One electron on the bare nuclei of C₃H₅FO (SMILES O=CCCF)

The 10 nuclei of C₃H₅FO are fixed by this idealized Z-matrix, in bohr and degrees:
O1
C2 O1 2.3
C3 C2 2.85 O1 124
C4 C3 2.85 C2 112 O1 0
F5 C4 2.55 C3 108 C2 180
H6 C2 2.1 O1 121 C3 180
H7 C3 2.05 C2 109 O1 120
H8 C3 2.05 C2 109 O1 −120
H9 C4 2.05 C3 112 C2 −60
H10 C4 2.05 C3 112 C2 60
One nonrelativistic electron in ℝ³ has H = −½Δ − Σ Zᵢ/rᵢ in atomic units. We enclose the deepest levels of this ion, C₃H₅FO³⁹⁺.

Bounds are rounded outwards (lower ones down, upper ones up). Percentages come from the printed numbers.

Near a nucleus Z, the other 9 attract by Φ + U₁ + U₂ + …, where the multipole Uₗ has the angular mean square (Mₗrˡ)²/(2l+1), so M₁ is the field. Its 1s level should be near e = −Z²/2 − Φ. Distances are shown rounded, but all sums use them unrounded.
O1: Φ = 6/2.3 + 6/4.55 + 6/5.26 + 9/7.77 + 1/3.83 + 2×1/5.84 + 2×1/5.22 ≈ 7.213, so e ≈ −39.213. The fields, 1.1 from C2, 0.29 from C3, 0.22 from C4, 0.15 from F5 and 5 more, combine to M₁ = 1.76; M₂ = 0.544 and M₃ = 0.216.
C2: Φ = 8/2.3 + 6/2.85 + 6/4.73 + 9/6.92 + 1/2.1 + 2×1/4.02 + 2×1/5.25 ≈ 9.510, so e ≈ −27.510. The fields, 1.5 from O1, 0.74 from C3, 0.27 from C4, 0.23 from H6 and 5 more, combine to M₁ = 1.33; M₂ = 0.691 and M₃ = 0.364.
C3: Φ = 8/4.55 + 2×6/2.85 + 9/4.37 + 1/4.19 + 2×1/2.05 + 2×1/4.09 ≈ 9.729, so e ≈ −27.729. The fields, 0.74 from C2, 0.74 from C4, 0.47 from F5, 0.39 from O1 and 5 more, combine to M₁ = 1.02; M₂ = 0.308 and M₃ = 0.234.
C4: Φ = 8/5.26 + 6/4.73 + 6/2.85 + 9/2.55 + 1/6.61 + 2×1/4.003 + 2×1/2.05 ≈ 10.053, so e ≈ −28.053. The fields, 1.4 from F5, 0.74 from C3, 0.29 from O1, 0.27 from C2 and 5 more, combine to M₁ = 0.954; M₂ = 0.482 and M₃ = 0.319.
F5: Φ = 8/7.77 + 6/6.92 + 6/4.37 + 6/2.55 + 1/8.55 + 2×1/4.82 + 2×1/3.76 ≈ 6.687, so e ≈ −47.187. The fields, 0.92 from C4, 0.31 from C3, 0.13 from O1, 0.13 from C2 and 5 more, combine to M₁ = 1.62; M₂ = 0.452 and M₃ = 0.148.

Cutting space into disjoint balls and their exterior, with Neumann conditions, lowers every level. For a nucleus alone in a ball of radius d, the slopes of hydrogen's regular s and p solutions at Zd give floors, in units of Z²: F (d = 1.2) has its first two levels above −0.501×81 and −0.136×81; O (d = 1) has its first two levels above −0.501×64 and −0.159×64; C (d = 0.9) has its first two levels above −0.504×36 and −0.183×36; H (d = 0.6) has no level under −2.557. In C4's ball the others attract by at most Σ Z/(distance − 0.9) ≈ 8/4.36 + 6/3.83 + 6/1.95 + 9/1.65 + 1/5.71 + 2×1/3.10 + 2×1/1.15, which rounds up to 14.5. The exterior's potential is harmonic, so it is lowest on some ball's surface. For each ball, here are that attraction, the floors under its first two levels, and the floor under the potential on its surface.
ball | others | first | second | surface
O1 | 10.3 | −42.4 | −20.5 | −18.3
C2 | 13.8 | −32.0 | −20.4 | −20.5
C3 | 13.7 | −31.9 | −20.3 | −20.4
C4 | 14.5 | −32.7 | −21.1 | −21.2
F5 | 10.1 | −50.7 | −21.2 | −17.6
H9 (the worst H) | 12.7 | −15.3 | – | −14.4
So at most 5 levels lie under ρ = −21.2, set by C4's surface, and the ground energy is at least −50.7, against −800 for the united atom.

With that count, Temple's lower bound lies about σ²/(−21.2 − e) under the energy of a trial function with variance σ². A plain 1s has σ² ≈ M₁²/Z² + 9M₂²/2Z⁴ + 45M₃²/Z⁶. The factor 1 + Σ Uₗ(1/(lZ²) + r/((l+1)Z)), over l ≤ L, cancels those multipoles and gains about 9M₁²/4Z⁴ + 15M₂²/2Z⁶ + 525M₃²/8Z⁸.
O1: σ² ≈ 1.76²/64 + 0.544²/910 + 0.216²/5825 ≈ 0.049, and with every remainder bounded it is at most 0.049, costing 0.049/18.0 = 0.0027. Polarizing gains 0.0017 + 8.5×10⁻⁶ + 1.8×10⁻⁷, and leaves σ² ≤ 0.00047, 3.6×10⁻⁵, 2.4×10⁻⁵ for L = 1, 2, 3.
C2: σ² ≈ 1.33²/36 + 0.691²/288 + 0.364²/1037 ≈ 0.051, and with every remainder bounded it is at most 0.052, costing 0.052/6.31 = 0.0082. Polarizing gains 0.0031 + 7.7×10⁻⁵ + 5.2×10⁻⁶, and leaves σ² ≤ 0.0022, 0.00032, 0.00013 for L = 1, 2, 3.
C3: σ² ≈ 1.02²/36 + 0.308²/288 + 0.234²/1037 ≈ 0.029, and with every remainder bounded it is at most 0.030, costing 0.030/6.53 = 0.0046. Polarizing gains 0.0018 + 1.5×10⁻⁵ + 2.1×10⁻⁶, and leaves σ² ≤ 0.00045, 0.00011, 3.9×10⁻⁵ for L = 1, 2, 3.
C4: σ² ≈ 0.954²/36 + 0.482²/288 + 0.319²/1037 ≈ 0.026, and with every remainder bounded it is at most 0.027, costing 0.027/6.85 = 0.0039. Polarizing gains 0.0016 + 3.7×10⁻⁵ + 4.0×10⁻⁶, and leaves σ² ≤ 0.0011, 0.00018, 4.6×10⁻⁵ for L = 1, 2, 3.
F5: σ² ≈ 1.62²/81 + 0.452²/1458 + 0.148²/11810 ≈ 0.033, and with every remainder bounded it is at most 0.033, costing 0.033/26.0 = 0.0013. Polarizing gains 0.00090 + 2.9×10⁻⁶ + 3.3×10⁻⁸, and leaves σ² ≤ 0.00019, 8.9×10⁻⁶, 6.4×10⁻⁶ for L = 1, 2, 3.

Lehmann's method treats the 5 functions together: if (H−λ)(H−ρ) is negative on the span of m of them, m levels lie between λ and ρ. Terms between sites are bounded by Cauchy–Schwarz. This and Ritz's upper bounds take 0.8 s of interval arithmetic. The table has each level's enclosure without polarization, its widths before rounding as L grows, and the best enclosure.
level | near | L=0 | widths at L=1, 2, 3 | best | width/Φ
1 | F5 | [−47.1881, −47.1868] | 7×10⁻⁶, 3×10⁻⁷, 2×10⁻⁷ | [−47.1877409, −47.1877406] | 4×10⁻⁶%
2 | O1 | [−39.2157, −39.2129] | 3×10⁻⁵, 2×10⁻⁶, 1×10⁻⁶ | [−39.214679, −39.214677] | 3×10⁻⁵%
3 | C4 | [−28.0570, −28.0530] | 0.0001, 3×10⁻⁵, 8×10⁻⁶ | [−28.054666, −28.054657] | 9×10⁻⁵%
4 | C3 | [−27.7334, −27.7288] | 7×10⁻⁵, 2×10⁻⁵, 7×10⁻⁶ | [−27.730694, −27.730686] | 8×10⁻⁵%
5 | C2 | [−27.5183, −27.5100] | 0.0003, 5×10⁻⁵, 2×10⁻⁵ | [−27.51323, −27.51320] | 0.0003%

The C levels spread over at least 0.541, from C4 up to C2. To more digits C2's e is in [−27.5100296, −27.5100295], so level 5 lies between 0.00317 and 0.00321 below it. The balls' −50.7 was 7.4% too low.